Proving the ground-state spin of two spin-1 ions joined by a ligand at 90° as the crystal field varies

The cluster has six orbitals and eight electrons, with model parameters in eV:
- ions A and B: orbitals d₁ and d₂ at ε = −6.4; U = 5, J = 0.8
- ligand L: orbitals x and y at ε = −6; U = 4, J = 1.2
Each atom has Σ εᵢnᵢ + U Σ nᵢ↑nᵢ↓, plus Kanamori's (U − 5J/2)nᵢnⱼ − 2J Sᵢ·Sⱼ + J(c†ᵢ↑c†ᵢ↓cⱼ↓cⱼ↑ + h.c.) for each pair of its orbitals. The hopping −t Σσ (c†ᵢσ cⱼσ + h.c.) has t = 0.85 for A(d₁)–L(x), A(d₁)–L(y) and B(d₁)–L(y); t = −0.85 for B(d₁)–L(x).

Let H(λ) be this Hamiltonian with λ eV added to the levels of A(d₁) and B(d₁). E(S) is the finite model's lowest energy with eight electrons and total spin S. Which spin is lowest at each point of 0 ≤ λ ≤ 2?

Lower bounds are rounded down, intervals where the spin is proved are rounded inwards, and those that contain a crossing outwards. Percentages come from the printed intervals.

Values on a grid prove nothing in between, but each E is a minimum of functions linear in λ, and so is concave. It therefore lies above the chord through any two lower bounds, between their points, and below the straight line ⟨H(λ)⟩ of any one trial state, whose slope is that state's occupation of the raised orbitals. The lower bounds below come from verified Cholesky factorizations (the numbers of multiplets are 105 for S = 0, 105 for S = 1 and 15 for S = 2; 0.3 s in all), and the lines from the lowest state at each point, rounded upwards.

λ | E(0) ≥ | line above E(0) | E(1) ≥ | line above E(1) | E(2) ≥ | line above E(2)
0 | −33.4812 | −33.4811 + 2.3171λ | −33.4931 | −33.493 + 2.3284λ | −33.5153 | −33.5152 + 2.3482λ
0.5 | −32.3394 | −33.4658 + 2.2531λ | −32.3468 | −33.4766 + 2.2598λ | −32.3612 | −33.4972 + 2.2722λ
1 | −31.2257 | −33.4294 + 2.2038λ | −31.2306 | −33.4383 + 2.2078λ | −31.2400 | −33.4554 + 2.2156λ
1.2 | −30.7867 | −33.4114 + 2.1874λ | −30.7907 | −33.4195 + 2.1908λ | −30.7988 | −33.4352 + 2.1972λ
1.3 | −30.5683 | −33.402 + 2.1799λ | −30.5721 | −33.4097 + 2.1829λ | −30.5795 | −33.4247 + 2.1888λ
1.325 | −30.5138 | −33.3996 + 2.178λ | −30.5216 | −32.5129 + 1.503λ | −30.5248 | −33.422 + 2.1867λ
1.35 | −30.4594 | −33.3972 + 2.1762λ | −30.4840 | −32.5069 + 1.4985λ | −30.4701 | −33.4193 + 2.1847λ
1.4 | −30.4050 | −31.4796 + 0.7677λ | −30.4093 | −32.4946 + 1.4896λ | −30.3610 | −33.414 + 2.1808λ
2 | −29.9903 | −31.2287 + 0.6193λ | −29.5457 | −32.3306 + 1.3926λ | −29.0650 | −33.3476 + 2.1414λ

The lines above E(2) from λ = 0.5 and 1 meet at λ ≈ 0.73852, at a height of −31.8191. The nearest rival chord, under E(1), is at −31.8143 there and clears both ends too, so S = 2 on that whole interval. Between λ = 1.325 and 1.35, the chord under E(1) minus the line −33.422 + 2.1867λ above E(2) goes from 0.0030225 to −0.014045, which gives S = 2 from 1.325 up to 1.3294. Between λ = 1.4 and 2, the chord under E(0) minus the line −32.4946 + 1.4896λ above E(1) goes from 0.00416 to −0.4749, which gives S = 1 from 1.4 up to 1.4052. Between λ = 2 and 1.4, the chord under E(1) minus the line −31.2287 + 0.6193λ above E(0) goes from 0.4444 to −0.04762, which gives S = 0 from 2 down to 1.459. The points were chosen one at a time, each near the middle of a long stretch that was still open. Using every interval's chords and the lines from its two ends, they decide this much:

point added | proved | share of the range left open
0 and 2 | S = 2 on (0, 0.05); S = 0 on (1.68, 2) | 82%
1 | S = 2 on (0, 0.25) and (0.81, 1.01); S = 0 on (1.59, 2) | 57%
1.2 | S = 2 on (0, 0.25) and (0.81, 1.2); S = 0 on (1.53, 2) | 45%
0.5 | S = 2 on (0, 1.2); S = 0 on (1.53, 2) | 17%
1.4 | S = 2 on (0, 1.227); S = 1 on (1.391, 1.405); S = 0 on (1.407, 2) | 8.3%
1.3 | S = 2 on (0, 1.312); S = 1 on (1.371, 1.405); S = 0 on (1.407, 2) | 3.1%
1.35 | S = 2 on (0, 1.316); S = 1 on (1.33, 1.405); S = 0 on (1.407, 2) | 0.80%
1.325 | S = 2 on (0, 1.3294); S = 1 on (1.33, 1.4052); S = 0 on (1.4067, 2) | 0.11%

The quintet and the triplet cross somewhere in 1.3294 ≤ λ ≤ 1.3300. At λ = 1.325 their lines' slopes are 2.1867 and 1.503, so raising λ favours the triplet. The triplet and the singlet cross somewhere in 1.4052 ≤ λ ≤ 1.4067. At λ = 1.4 their lines' slopes are 1.4896 and 0.7677, so raising λ favours the singlet.